Ising model on the two-layer bcc(110) film: how to share the energy among clusters

The infinite two-layer bcc(110) film consists of the integer points (x, y, z) with z = 0 or 1 and x + y + z even, with metric R² = x² + 2y² + 2z². Each site has a spin σ = ±1, and H = Σ J σᵢσⱼ − Σ h σᵢ, counting each pair once, with couplings labelled by symmetry class.

class | R² | example | pairs per site
1 | 3 | (0,0,0) to (1,1,0), Δz = 0 | 2
1′ | 3 | (0,0,0) to (1,0,1), Δz = ±1 | 1

Bound the ground-state energy per site, E₀, for (J₁, J₁′, h) = (3, 2, 13), (10, −1, 22) and (−3, 2, 3).

With spatial averages M = ⟨σ⟩ and C = ⟨σᵢσⱼ⟩, the energy per site is E = 2J₁C₁ + J₁′C₁′ − hM. If a cluster's energy ε averages to E over its symmetry images, then E₀ ≥ min ε. Equal shares divide each coefficient by the number of such terms in the cluster. Optimized shares, from a linear program, move weight between terms that are congruent under the lattice's symmetries. Consistent marginals also allow differences of congruent products that are not in H, which average to zero too. Every bound is checked exactly on all states. The clusters need not be nested, and a site's letter also stands for its value.

sites | cluster | terms in M, C₁, C₁′ | states up to symmetry
5 | a (1,−1,0), b (0,0,0), c (2,0,0), d (1,1,0), e (1,0,1) | 5, 4, 2 | 18
6 | a (0,0,0), b (2,0,0), c (1,1,0), d (1,0,1), e (0,1,1), f (2,1,1) | 6, 4, 4 | 24
8 | a (0,0,0), b (−1,1,0), c (1,1,0), d (0,2,0), e (0,−1,1), f (−1,0,1), g (1,0,1), k (0,1,1) | 8, 8, 4 | 88
10 | a (0,0,0), b (2,0,0), c (−1,1,0), d (1,1,0), e (3,1,0), f (−1,0,1), g (1,0,1), k (3,0,1), l (0,1,1), m (2,1,1) | 10, 8, 8 | 288
12 | a (0,0,0), b (2,0,0), c (−1,1,0), d (1,1,0), e (0,2,0), f (2,2,0), g (−1,0,1), k (1,0,1), l (0,1,1), m (2,1,1), o (−1,2,1), p (1,2,1) | 12, 12, 9 | 1120

The 5-site cluster can be checked by hand. The table below lists its states up to symmetry, with their sums of the terms in M, C₁, C₁′, and their energies.
For (3, 2, 13), equal shares for (M, C₁, C₁′) are (−13/5, 3/2, 1), which gives ε₁ ≥ −53/5. Adding (13/10)e − (13/20)(b + c), which averages to 0, gives ε₁′ ≥ −8.
For (10, −1, 22), equal shares are (−22/5, 5, −1/2), which gives ε₂ ≥ −127/5. Adding (17/5)e − (11/10)(a + d) − (3/5)(b + c), which averages to 0, gives ε₂′ ≥ −21.
For (−3, 2, 3), equal shares are (−3/5, −3/2, 1), which gives ε₃ ≥ −49/5. Adding −(9/10)e + (9/20)(a + d), which averages to 0, gives ε₃′ ≥ −8.

abcde | sums of its terms | 10ε₁ | 10ε₁′ | 10ε₂ | ε₂′ | 10ε₃ | 10ε₃′
+++++ | 5, 4, 2 | −50 | −50 | −30 | −3 | −70 | −70
++++− | 3, 4, −2 | −38 | −64 | 78 | 1 | −98 | −80
+++−+ | 3, 0, 2 | −58 | −58 | −142 | −12 | 2 | −7
+++−− | 1, 0, −2 | −46 | −72 | −34 | −8 | −26 | −17
++−++ | 3, 0, 0 | −78 | −65 | −132 | −12 | −18 | −18
++−+− | 1, 0, 0 | −26 | −39 | −44 | −10 | −6 | 12
++−−+ | 1, 0, 0 | −26 | −13 | −44 | −1 | −6 | −15
++−−− | −1, 0, 0 | 26 | 13 | 44 | 1 | 6 | 15
+−−++ | 1, −4, −2 | −106 | −80 | −234 | −21 | 34 | 34
+−−+− | −1, −4, 2 | −14 | −14 | −166 | −21 | 86 | 104
+−−−+ | −1, 0, −2 | 6 | 32 | 54 | 10 | −14 | −23
+−−−− | −3, 0, 2 | 98 | 98 | 122 | 10 | 38 | 47
−++−+ | 1, −4, 2 | −66 | −66 | −254 | −21 | 74 | 56
−++−− | −1, −4, −2 | −54 | −80 | −146 | −17 | 46 | 46
−+−−+ | −1, 0, 0 | 26 | 39 | 44 | 10 | 6 | −12
−+−−− | −3, 0, 0 | 78 | 65 | 132 | 12 | 18 | 18
−−−−+ | −3, 4, −2 | 118 | 144 | 342 | 41 | −62 | −80
−−−−− | −5, 4, 2 | 210 | 210 | 410 | 41 | −10 | −10

For (3, 2, 13), take σ = −1 only where x ≡ 0 mod 2 (4-site cell). Its moments (M, C₁, C₁′) are (0, −1, −1), so E₀ ≤ −8. The table gives a lowest state of each cluster under equal shares, and its lower bounds. Gaps, in brackets, are relative to the ordering energy (a uniformly random configuration’s energy minus this one’s), 8. Consistent marginals gain nothing over optimized shares on these clusters.

sites | lowest state | equal | optimized
5 | +−−++ | −53/5 (33%) | −8
6 | ++−−++ | −37/3 (54%) | −8
8 | −++++++− | −17/2 (6.3%) | −8
10 | −−++++++−− | −53/5 (33%) | −8
12 | +++−++++−+++ | −86/9 (19%) | −8

So E₀ = −8. On 5 sites equal shares pick +−−++, which, averaged over the cluster's symmetries, gives ⟨b⟩ = −1 but ⟨e⟩ = 1, although these are congruent.

For (10, −1, 22), take σ = −1 only where y ≡ 0 mod 2 (4-site cell). Its moments are (0, −1, 1), so E₀ ≤ −21. Gaps, in brackets, are relative to the ordering energy, 21. Consistent marginals gain nothing over optimized shares on these clusters. An entry “same” repeats the bound to its left.

sites | lowest state | equal | optimized
5 | −++−+ | −127/5 (21%) | −21
6 | ++−−++ | −79/3 (25%) | −21
8 | +−−+−++− | −21 | same
10 | −−++++++−− | −117/5 (11%) | −21
12 | ++−−++++−−++ | −85/3 (35%) | −21

So E₀ = −21. On 5 sites equal shares pick −++−+, which gives ⟨a⟩ = −1 but ⟨e⟩ = 1.

For (−3, 2, 3), take σ = −1 only where z ≡ 0 mod 2 (2-site cell). Its moments are (0, 1, −1), so E₀ ≤ −8. Gaps, in brackets, are relative to the ordering energy, 8. Consistent marginals gain nothing over optimized shares on these clusters.

sites | lowest state | equal | optimized
5 | ++++− | −49/5 (23%) | −8
6 | +++−−− | −8 | same
8 | ++++−−−− | −8 | same
10 | +++++−−−−− | −8 | same
12 | ++++++−−−−−− | −8 | same

So E₀ = −8.

The linear programs for the two largest clusters took 0.2 s on 10 sites and 1 s on 12 sites.